Proving the ground-state spin of a square-planar d⁶ complex as the hopping varies

The cluster has seven orbitals and 10 electrons, with model parameters in eV:
- ion A: orbitals xz, yz, xy, z² and x²−y² at ε = −24.2, with x²−y² raised by 2; U = 6, J = 0.8
- ligand L: orbitals z² and x²−y² at ε = 0; no interaction
Each atom has Σ εᵢnᵢ + U Σ nᵢ↑nᵢ↓, plus Kanamori's (U − 5J/2)nᵢnⱼ − 2J Sᵢ·Sⱼ + J(c†ᵢ↑c†ᵢ↓cⱼ↓cⱼ↑ + h.c.) for each pair of its orbitals. The hopping −t Σσ (c†ᵢσ cⱼσ + h.c.) has t = 1 for A(z²)–L(z²); t = 1.7 for A(x²−y²)–L(x²−y²). Ligand orbitals are named after the d orbitals whose symmetry they share.

Let H(λ) be this Hamiltonian with every hopping multiplied by λ. E(S) is the finite model's lowest energy with 10 electrons and total spin S. Which spin is lowest at each point of 1 ≤ λ ≤ 2?

Lower bounds are rounded down, intervals where the spin is proved are rounded inwards, and those that contain a crossing outwards. Percentages come from the printed intervals.

Values on a grid prove nothing in between, but each E is a minimum of functions linear in λ, and so is concave. It therefore lies above the chord through any two lower bounds, between their points, and below the straight line ⟨H(λ)⟩ of any one trial state, whose slope is that state's hopping energy per unit λ. The lower bounds below come from verified Cholesky factorizations (the numbers of multiplets are 210 for S = 1 and 35 for S = 2; 0.1 s in all), and the lines from the lowest state at each point, rounded upwards.

λ | E(1) ≥ | line above E(1) | E(2) ≥ | line above E(2) | other spins ≥
1 | −83.9320 | −80.9275 − 3.0043λ | −84.4079 | −82.953 − 1.4547λ | −82.7356
1.3 | −84.8703 | −80.6589 − 3.2394λ | −84.8829 | −82.6727 − 1.7λ | −83.8445
1.308 | −84.8963 | −80.6519 − 3.2448λ | −84.8965 | −82.6654 − 1.7056λ | −83.8752
2 | −87.2745 | −80.082 − 3.5961λ | −86.2124 | −82.0922 − 2.06λ | −86.6981

The lines above E(2) from λ = 1 and 1.3 meet at λ ≈ 1.1427, at a height of −84.6153. The nearest rival chord, under E(1), is at −84.3783 there and clears both ends too, so S = 2 on that whole interval. Between λ = 1 and 1.3, the chord under E(1) minus the line −82.953 − 1.4547λ above E(2) goes from 0.4757 to −0.02619, which gives S = 2 from 1 up to 1.284. The points were chosen one at a time, each near the middle of a long stretch that was still open. Using every interval's chords and the lines from its two ends, they decide this much:

point added | proved | share of the range left open
1 and 2 | S = 2 on (1, 1.25); S = 1 on (1.4, 2) | 15%
1.3 | S = 2 on (1, 1.3071); S = 1 on (1.3096, 2) | 0.25%
1.308 | S = 2 on (1, 1.308); S = 1 on (1.3083, 2) | 0.030%

The quintet and the triplet cross somewhere in 1.3080 ≤ λ ≤ 1.3083. At λ = 1.308 their lines' slopes are −1.7056 and −3.2448, so raising λ favours the triplet.